Blume–Emery–Griffiths model on the honeycomb lattice, with J₁, J₂, K₁ and D

The infinite honeycomb lattice consists of the integer points (x, y) with x − y not divisible by 3, with metric R² = x² + xy + y². Each site has a spin S = 0 or ±1, and H = Σ J SᵢSⱼ + Σ K Sᵢ²Sⱼ² + Σ D Sᵢ², counting each pair once, with couplings labelled by symmetry class.

class | R² | example | pairs per site
1 | 1 | (1,0) to (0,1) | 3/2
2 | 3 | (2,0) to (0,1) | 3

Bound the ground-state energy per site, E₀, for (J₁, J₂, K₁, D) = (4, 1, 2, −1), (−3, 1, 2, 1), (8, 2, 1, 5), (3, 1, 2, 1), (−5, 1, 1, 2), (3, 1, 3, 1) and (−3, 1, −2, −1).

With spatial averages Q = ⟨S²⟩, C = ⟨SᵢSⱼ⟩ and X = ⟨Sᵢ²Sⱼ²⟩, the energy per site is E = (3/2)J₁C₁ + 3J₂C₂ + (3/2)K₁X₁ + DQ. An inequality that holds in every state of a small cluster can be averaged over all the cluster's symmetry images. That makes it a linear constraint on these moments in any configuration, periodic or not. Below, a, b, c, … are the values on a cluster's sites, in order, and brackets give the classes of their pairs. Each step adds a constraint that the last optimum violates, and minimizes E again. The steps were picked from a wider search, with the final certificate known.

For (4, 1, 2, −1), E = −Q + 6C₁ + 3C₂ + 3X₁. Term by term, E ≥ −10 at the moments (Q, C₁, C₂, X₁) = (1, −1, −1, 0).
On the pair a (1,0), b (0,1) [in class 1], ab + a²b² ≥ 0 in all 3² states, so L₁ = C₁ + X₁ ≥ 0. It was −1 at the last optimum; now linear programming gives E ≥ −7 at (1, −1, −1, 1).
On the triangle a (1,0), b (2,0), c (0,1) [ab, ac in class 1; bc in 2], 2a² + b² + c² + 2ab + 2ac + 2bc − a²b² − a²c² ≥ 0 in all 3³ states, so L₂ = 2Q + 2C₁ + C₂ − X₁ ≥ 0. It was −2; now E ≥ −5 at (1, −1/3, −1, 1/3).
On the sites of L₁, −a² − b² + a²b² ≥ −1 in all 3² states, so L₃ = 1 − 2Q + X₁ ≥ 0. It was −2/3; now E ≥ −7/2 at (1/2, 0, −1, 0).
On (2,0), (0,1), (1,2) [all pairs in class 2], ab + ac + bc ≥ −1 in all 3³ states, so L₄ = 1 + 3C₂ ≥ 0. It was −2; now E ≥ −8/3 at (2/3, −1/3, −1/3, 1/3).
On the centred triangle a (1,−1), b (1,0), c (2,0), d (0,1) [ab, bc, bd in 1; ac, ad, cd in 2], 3ab + 2ac + 2ad + 3bc + 3bd + 2cd + a²b² + b²c² + b²d² ≥ −2 in all 3⁴ states, so L₅ = 2 + 9C₁ + 6C₂ + 3X₁ ≥ 0. It was −2; now E ≥ −11/6 at (5/6, −2/3, 1/3, 2/3).
On the sites of L₅, 2b² + 2ab + ac + ad + 2bc + 2bd + cd ≥ −1 in all 3⁴ states, so L₆ = 1 + 2Q + 6C₁ + 3C₂ ≥ 0. It was −1/3; now E ≥ −7/4 at (3/4, −1/2, 1/6, 1/2).
The certificate is E + 7/4 = (9/8)L₁ + (3/4)L₃ + (3/8)L₅ + (1/4)L₆, in which no term is negative. From above, a search of periodic cells suggests S = 0 where 2x − 5y ≡ 1, 5, 11, 19 mod 24; S = −1 for 4, 7, 8, 16, 17, 20; otherwise S = +1 (16-site cell). Per cell SᵢSⱼ sums to −12 over 24 and 8 over 48 pairs, which matches the optimum, so E₀ = −7/4.
Relative to the ordering energy (a uniformly random configuration’s energy minus this one’s), 2/3 + 7/4 = 29/12, the gap went 341%, 217%, 134%, 72%, 38%, 3.4%, 0, and dropping one constraint reopens it to 31% (L₁), 10% (L₃), 19% (L₅) or 3.4% (L₆). For general couplings the multipliers are (3J₁ − 18J₂ + 9K₁ + 3D)/8 on L₁, (3J₁ − 6J₂ − 3K₁ − 3D)/4 on L₃, (10J₂ + 3K₁ + D − 3J₁)/8 on L₅ and (3J₁ − 6J₂ − 3K₁ − D)/4 on L₆. Varying D alone, the proof holds for −4 ≤ D ≤ 0. Below −4 the structure is beaten by S = −1 where x + y ≡ 0 mod 2; otherwise S = +1 (4-site cell), with moments (1, −1/3, −1/3, 1). Above 0 it is beaten by S = −1 at (0,1), (2,1); S = +1 at (3,1), (1,3); otherwise S = 0, with periods (2,2), (−2,4) (8-site 2×2 cell), with moments (1/2, −1/6, −1/6, 1/6).

For (−3, 1, 2, 1), E = Q − (9/2)C₁ + 3C₂ + 3X₁. With L₁ to L₆, E ≥ −11/2 at (0, 1, −1/3, 0).
On the sites of L₁, the integer N = b−a has ⟨N⟩ = 0 and ⟨N²⟩ = 2Q − 2C₁, so N(N−1) ≥ 0 gives L₇ = Q − C₁ ≥ 0. It was −1; now E ≥ −11/4 at (1/2, 1/2, −1/3, 0).
On the sites of L₁, −ab + a²b² ≥ 0 in all 3² states, so L₈ = −C₁ + X₁ ≥ 0. It was −1/2; now E ≥ −3/2 at (1, 1, −1/3, 1).
On the sites of L₅, a² + c² + d² − ab + 2ac + 2ad − bc − bd + 2cd ≥ 0 in all 3⁴ states, so L₉ = Q − C₁ + 2C₂ ≥ 0. It was −2/3; now E ≥ −1/2 at (1, 1, 0, 1).
On the centred triangle a (1,−1), b (1,0), c (2,0), d (0,1), add these lines, whose means follow the arrows:
  2b² + a² + c² + d² → 5Q
  −3(ab + bc + bd) → −9C₁
  2(ac + ad + cd) → 6C₂
Over 3⁴ states the least sum is 0, so L₁₀ = 5Q − 9C₁ + 6C₂ ≥ 0. It was −4; now E ≥ −3/10 at (3/5, 1/5, −1/5, 1/5).
On the sites of L₁₀, add:
  −2b² → −2Q
  −(ab + bc + bd) → −3C₁
  2(ac + ad + cd) → 6C₂
  a²b² + b²c² + b²d² → 3X₁
Over 3⁴ states the least sum is −2, so L₁₁ = 2 − 2Q − 3C₁ + 6C₂ + 3X₁ ≥ 0. It was −2/5; now E ≥ −1/4 at (1/2, 1/6, −1/6, 1/6).
The certificate is E + 1/4 = (21/8)L₈ + (15/16)L₉ + (1/16)L₁₀ + (1/8)L₁₁. Take S = −1 at (1,0), (0,1); S = +1 at (2,1), (1,2); otherwise S = 0, with periods (2,2), (−2,4) (8-site 2×2 cell). Per cell SᵢSⱼ sums to 2 over 12 and −4 over 24 pairs, which matches the optimum, so E₀ = −1/4.
Relative to the ordering energy, 2 + 1/4 = 9/4, the gap went 233%, 111%, 56%, 11%, 2.2%, 0, and dropping one constraint reopens it to 22% (L₈), 7.9% (L₉), 11% (L₁₀) or 2.2% (L₁₁). The simpler choice of S = −1 at (0,1); S = +1 at (2,0); otherwise S = 0, with periods (3,0), (0,3) (6-site √3×√3 cell) has moments (1/3, 0, −1/6, 0), so the certificate's nonzero terms are L₁₀ = 2/3 and L₁₁ = 1/3, and it lies (1/16)·(2/3) + (1/8)·(1/3) = 1/12 above the lower bound.

For (8, 2, 1, 5), E = 5Q + 12C₁ + 6C₂ + (3/2)X₁. With L₁ to L₁₁, E ≥ −53/48 at (7/24, −1/8, −5/24, 1/8).
On the sites of L₁₀, add:
  2b² + a² + c² + d² → 5Q
  3(ab + bc + bd) → 9C₁
  2(ac + ad + cd) → 6C₂
Over 3⁴ states the least sum is 0, so L₁₂ = 5Q + 9C₁ + 6C₂ ≥ 0. It was −11/12; now E ≥ −7/10 at (3/5, −7/15, 1/5, 7/15).
On the sites of L₁₀, add:
  6b² + a² + c² + d² → 9Q
  4(ab + bc + bd) → 12C₁
  2(ac + ad + cd) → 6C₂
  −(a²b² + b²c² + b²d²) → −3X₁
Over 3⁴ states the least sum is 0, so L₁₃ = 3Q + 4C₁ + 2C₂ − X₁ ≥ 0. It was −2/15; now E ≥ −2/3 at (2/3, −4/9, 1/9, 4/9).
The certificate is E + 2/3 = (7/4)L₁ + (2/3)L₆ + (7/12)L₁₂ + (1/4)L₁₃. Take S = −1 at (0,−1), (2,0), (0,1), (1,3); S = +1 at (−1,0), (1,0), (0,2), (0,4); otherwise S = 0, with periods (3,−3), (3,3) (12-site cell). Per cell SᵢSⱼ sums to −8 over 18 and 4 over 36 pairs, which matches the optimum, so E₀ = −2/3.
Relative to the ordering energy, 4 + 2/3 = 14/3, the gap went 9.4%, 0.71%, 0, and dropping one constraint reopens it to 20% (L₁), 3.6% (L₁₂) or 0.71% (L₁₃). Dropping just L₆ costs nothing. As C₂ = 1/9 − (2/3)L₁ − (1/9)L₆ + (4/9)L₁₂ − (2/3)L₁₃, any configuration within ε of E₀ has 1/9 − (8/3)ε ≤ C₂ ≤ 1/9 + (16/21)ε.

For (3, 1, 2, 1), E = Q + (9/2)C₁ + 3C₂ + 3X₁. With L₁ to L₁₃, E ≥ −4/9 at (4/9, −2/27, −7/27, 2/27).
On the sites of L₅, a² + c² + d² + ab + 2ac + 2ad + bc + bd + 2cd ≥ 0 in all 3⁴ states, so L₁₄ = Q + C₁ + 2C₂ ≥ 0. It was −4/27; now E ≥ −5/18 at (5/9, −1/9, −2/9, 1/9).
On the sites of L₁₀, add:
  −2b² → −2Q
  ab + bc + bd → 3C₁
  2(ac + ad + cd) → 6C₂
  a²b² + b²c² + b²d² → 3X₁
Over 3⁴ states the least sum is −2, so L₁₅ = 2 − 2Q + 3C₁ + 6C₂ + 3X₁ ≥ 0. It was −4/9; now E ≥ −1/4 at (1/2, −1/6, −1/6, 1/6).
The certificate is E + 1/4 = (21/8)L₁ + (1/16)L₁₂ + (15/16)L₁₄ + (1/8)L₁₅. Take S = −1 at (0,1), (2,1); S = +1 at (3,1), (1,3); otherwise S = 0, with periods (2,2), (−2,4) (8-site 2×2 cell). Per cell SᵢSⱼ sums to −2 over 12 and −4 over 24 pairs, which matches the optimum, so E₀ = −1/4.
Relative to the ordering energy, 2 + 1/4 = 9/4, the gap went 8.6%, 1.2%, 0, and dropping one constraint reopens it to 16% (L₁), 5.1% (L₁₄) or 1.2% (L₁₅). Dropping just L₁₂ costs nothing. The simpler choice of S = −1 at (0,1); S = +1 at (2,0); otherwise S = 0, with periods (3,0), (0,3) (6-site √3×√3 cell) has moments (1/3, 0, −1/6, 0), so the certificate's nonzero terms are L₁₂ = 2/3 and L₁₅ = 1/3, and it lies (1/16)·(2/3) + (1/8)·(1/3) = 1/12 above the lower bound.

For (−5, 1, 1, 2), E = 2Q − (15/2)C₁ + 3C₂ + (3/2)X₁. With L₁ to L₁₅, E ≥ −2 at (1, 1, 2/3, 1).
On the sites of L₂, (2a−b−c)(2a−b−c−1) ≥ 0 gives L₁₆ = 3Q − 4C₁ + C₂ ≥ 0. It was −1/3; now E ≥ −8/5 at (1, 13/15, 7/15, 1).
On the sites of L₅, 2b² − 2ab + ac + ad − 2bc − 2bd + cd ≥ −1 in all 3⁴ states, so L₁₇ = 1 + 2Q − 6C₁ + 3C₂ ≥ 0. It was −4/5; now E ≥ −1 at (5/9, 13/27, 7/27, 13/27).
The certificate is E + 1 = (3/2)L₈ + L₁₇. Take S = +1 everywhere. Per cell SᵢSⱼ sums to 3 over 3 and 6 over 6 pairs, and the moments are (1, 1, 1, 1), so E₀ = −1.
Relative to the ordering energy, 2 + 1 = 3, the gap went 33%, 20%, 0, and dropping one constraint reopens it to 19% (L₈) or 20% (L₁₇).

For (3, 1, 3, 1), E = Q + (9/2)C₁ + 3C₂ + (9/2)X₁. With L₁ to L₁₇, E ≥ −1/5 at (2/5, 0, −1/5, 0).
On the regular hexagon a (1,0), b (2,0), c (0,1), d (2,1), e (0,2), f (1,2), add:
  2(ad + ae + bc + bf + cf + de) → 12C₂
  a²b² + a²c² + b²d² + c²e² + d²f² + e²f² → 6X₁
Over 3⁶ states the least sum is −2, so L₁₈ = 1 + 6C₂ + 3X₁ ≥ 0. It was −1/5; now E ≥ −1/6 at (1/3, 0, −1/6, 0).
The certificate is E + 1/6 = 4L₁ + (1/4)L₉ + (3/4)L₁₄ + (1/6)L₁₈. Take S = −1 at (0,1); S = +1 at (2,0); otherwise S = 0, with periods (3,0), (0,3) (6-site √3×√3 cell). Per cell SᵢSⱼ sums to 0 over 9 and −3 over 18 pairs, which matches the optimum, so E₀ = −1/6.
Relative to the ordering energy, 8/3 + 1/6 = 17/6, the gap went 1.2%, 0, and dropping one constraint reopens it to 15% (L₁), 2.9% (L₁₄) or 1.2% (L₁₈). Dropping just L₉ costs nothing. For general couplings the multipliers are (3K₁ + 2D − 3J₂)/2 on L₁, (3K₁ + 4D − 3J₁ − 3J₂)/4 on L₉, (3J₁ + 3J₂ − 3K₁)/4 on L₁₄ and (3J₂ − 2D)/6 on L₁₈. Varying K₁ alone, the proof holds for 8/3 ≤ K₁ ≤ 4.

For (−3, 1, −2, −1), E = −Q − (9/2)C₁ + 3C₂ − 3X₁. With L₁ to L₁₈, E ≥ −13/2 at (1, 1/3, −1/3, 1).
The certificate is E + 13/2 = (1/4)L₄ + (3/4)L₁₇ + (5/2)(1 − Q) + 3(1 − X₁). Take S = −1 where x − y ≡ 1, 2 mod 6; otherwise S = +1 (4-site cell). Per cell SᵢSⱼ sums to 2 over 6 and −4 over 12 pairs, which matches the optimum, so E₀ = −13/2.
As C₁ = 1/3 + (1/6)L₄ − (1/6)L₁₇ − (1/3)(1 − Q), any configuration within ε of E₀ has 1/3 − (2/9)ε ≤ C₁ ≤ 1/3 + (2/3)ε.

The searches whose results were kept took 0.5 s.